Moment hierarchy for the spin-1/2 XY model on the bilayer honeycomb lattice, J = (1, 0.4)

Spins 1/2 with Pauli matrices X, Y, Z sit on the infinite bilayer honeycomb lattice. Its 2D cell has four sites (A1 to A4), and A2(−1,0) is A2 shifted by (−1,0) cells. Each cell's eight bonds form two symmetry classes:
class 1, J₁ = 1: A1–A2, A1–A2(−1,0), A1–A2(0,−1), A3–A4, A3–A4(1,0), A3–A4(0,1) (in a layer, making separate nets)
class 2, J₂ = 0.4: A1–A4, A2–A3 (rungs, making dimers)
H = Σ J (XᵢXⱼ + YᵢYⱼ) counts each bond once. Bound the ground-state energy per site, e.

Bounds and proved ranges are rounded outwards (lower ends down, upper ends up). Gaps and percentages come from the printed numbers.

Let t₁, t₂ be the means of ⟨XX + YY⟩ over each class. Then e = 1.5 t₁ + 0.2 t₂. Averaged over spin rotations about z, a bond has ⟨XX⟩ = ⟨YY⟩ = t/2. Squares give a first bound. Products are symmetrized, so that anticommuting strings cancel, and a string outside H is bounded by ±1.
Call A1 site 0 and A2, A2(−1,0), A2(0,−1), A4 sites 1 to 4, with T₁ = X₀X₁+X₀X₂+X₀X₃+Y₀Y₁+Y₀Y₂+Y₀Y₃ and T₂ = X₀X₄+Y₀Y₄. For V = 5.4 + T₁ + 0.4 T₂,
  0 ≤ V² = 29.16 + 10.8 T₁ + 4.32 T₂ + T₁² + 0.8 T₁T₂ + 0.16 T₂².
On average T₁ = 3t₁, T₂ = t₂, T₁² ≤ 24, T₁T₂ ≤ 6 and T₂² ≤ 4, so 32.4 t₁ + 4.32 t₂ ≥ −58.6.
Multiplying by 0.0463 gives e ≥ −2.71318 + R, with the remainder R = −0.00012 t₁ − 0.00002 t₂ (rounded away from zero). Since t₁ ≤ 2 and t₂ ≤ 2, R ≥ −0.00028. So e ≥ −2.7135.

Any state bounds e from above. These repeat a unit along the given cell vectors, perhaps with commuting or disjoint gates on top, so that interval arithmetic can evaluate them on the infinite lattice.
optimized unit | repeated by | e ≤
four unentangled spins | (1,0) (0,1) | −1.7 + 10⁻⁶
four spins with 8 commuting gates exp(−iθSᶻSᶻ), one a bond, in local axes | (1,0) (0,1) | −1.8533
two 10-site clusters | (2,−3) (1,1) | −1.8176
one 12-site cluster joined by three 4-site gates | (1,1) (1,−2) | −1.8658

The matrix ⟨P†Q⟩ over any list of operators is positive semidefinite in every state. A ground state averaged over symmetries keeps its energy, so entries can be equated under translations and 24 point operations, and many vanish or coincide by spin symmetries and time reversal. Optimizing over the remaining entries, or moments, is a semidefinite program, whose dual certificate is verified in interval arithmetic. The list is centred on A1, with 1 included, and reach is the sum of an operator's sites' distances from the centre, in bonds. For example, with A1, A2, A4, A2(−1,0) as sites 0 to 3, the matrix's real part includes
P \ Q | X₀ | X₁ | X₂ | iZ₀Y₂ | iZ₀Y₃
X₀ | 1 | (1/2)t₁ | (1/2)t₂ | (1/2)t₂ | (1/2)t₁
X₁ | (1/2)t₁ | 1 | ⟨X₁X₂⟩ | 0 | 0
X₂ | (1/2)t₂ | ⟨X₁X₂⟩ | 1 | −⟨Z₀Z₂⟩ | 0
iZ₀Y₂ | (1/2)t₂ | 0 | −⟨Z₀Z₂⟩ | 1 | ⟨X₁X₂⟩
iZ₀Y₃ | (1/2)t₁ | 0 | 0 | ⟨X₁X₂⟩ | 1

rung | operators added (how many) | moments | e ≥ | relative gap to −1.8658 | uncertified t₁, t₂ | seconds
1 | X, Y, Z to reach 1 (15); H's own bond strings to reach 1 (8) | 8 | −2.4042 | 29% | −1.41, −1.41 | <0.1
2 | X, Y, Z to reach 5 (231); H's own bond strings to reach 5 (80) | 179 | −2.4042 | 29% | −1.41, −1.41 | 0.1
3 | other Pauli strings on bonds to reach 3 (112) | 291 | −1.9470 | 4.4% | −1.17, −0.97 | 0.3
4 | products of spins two steps apart to reach 2 (135) | 598 | −1.9234 | 3.1% | −1.16, −0.95 | 0.6
5 | three-spin products to reach 2 (162) | 1229 | −1.9175 | 2.8% | −1.15, −0.95 | 1
6 | X, Y, Z to reach 7 (447); H's own bond strings to reach 7 (152); other Pauli strings on bonds to reach 5 (280); products of spins two steps apart to reach 4 (486); three-spin products to reach 4 (567) | 4655 | −1.8985 | 1.8% | −1.14, −0.95 | 30
Three-spin products live on connected triples.

Starting from rung 5's −1.9175, each group of operators is either dropped or extended by one shell, and the extensions' gains were used to choose rung 6:
operators | e ≥ if dropped | next reach (how many) | moments | e ≥ if extended
X, Y, Z | −1.9540 | 6 (330) | 1638 | −1.9140
H's own bond strings | −1.9179 | 7 (152) | 1432 | −1.9173
other Pauli strings on bonds | −1.9333 | 5 (280) | 1623 | −1.9115
products of spins two steps apart | −1.9319 | 4 (486) | 2314 | −1.9102
three-spin products | −1.9234 | 3 (486) | 1504 | −1.9120
Dropping X, Y, Z costs most, 0.0365 or 71% of that rung's gap. Of the extensions that were run, that of products of spins two steps apart gains most, 0.0073 or 14% of that rung's gap. Adding other Pauli strings on bonds gained 0.4572 at first, but only 0.0158 of that is lost by dropping them now.

Rung 6 raises the −2.7135 worked out above to −1.8985, with a separate certificate that isn't printed. So −1.8985 ≤ e ≤ −1.8658, which is 0.1658 to 0.1985 below the unentangled state's −1.7. Quantum Monte Carlo on 896 sites at temperature 1/10 gives an uncertified −1.8778 ± 0.0005, 63% of the way from the lower bound to the upper. Minimizing and maximizing a mean under rung 5 and e ≤ −1.8658 bounds it too.
symmetry-averaged mean | rung 6, uncertified | best trial state | proved range
t₁ | −1.139 | −1.116 | −1.170 to −1.082
t₂ | −0.947 | −0.959 | −1.208 to −0.556
XX on A1–A3 (2 steps) | 0.444 | not run | 0.261 to 0.522
XX on A1–A1(1,0) (2 steps) | 0.454 | not run | 0.365 to 0.512
XX on A1–A2(1,−1) (3 steps) | −0.441 | not run | −0.539 to −0.298
XX on A1–A4(1,0) (3 steps) | −0.431 | not run | −0.517 to −0.242
XX on A1–A3(1,−1) (4 steps) | 0.431 | not run | not run

At other values of J₂, rung 5 and a state with commuting gates, its repeating unit and angles chosen afresh for each row, give these bounds, beside the rung's uncertified means:
J₂ | e ≥ | e ≤ | relative gap | t₁ | t₂ | XX on A1–A3
−0.2 | −1.8269 | −1.7605 | 3.8% | −1.16 | 0.85 | −0.42
0 | −1.7580 | −1.6723 | 5.1% | −1.17 | 0.00 | 0.00
0.2 | −1.8269 | −1.7605 | 3.8% | −1.16 | −0.85 | 0.42
0.6 | −2.0163 | −1.9506 | 3.4% | −1.14 | −1.02 | 0.46
0.8 | −2.1216 | −2.0523 | 3.4% | −1.13 | −1.08 | 0.47
1.2 | −2.3490 | −2.2681 | 3.6% | −1.09 | −1.19 | 0.48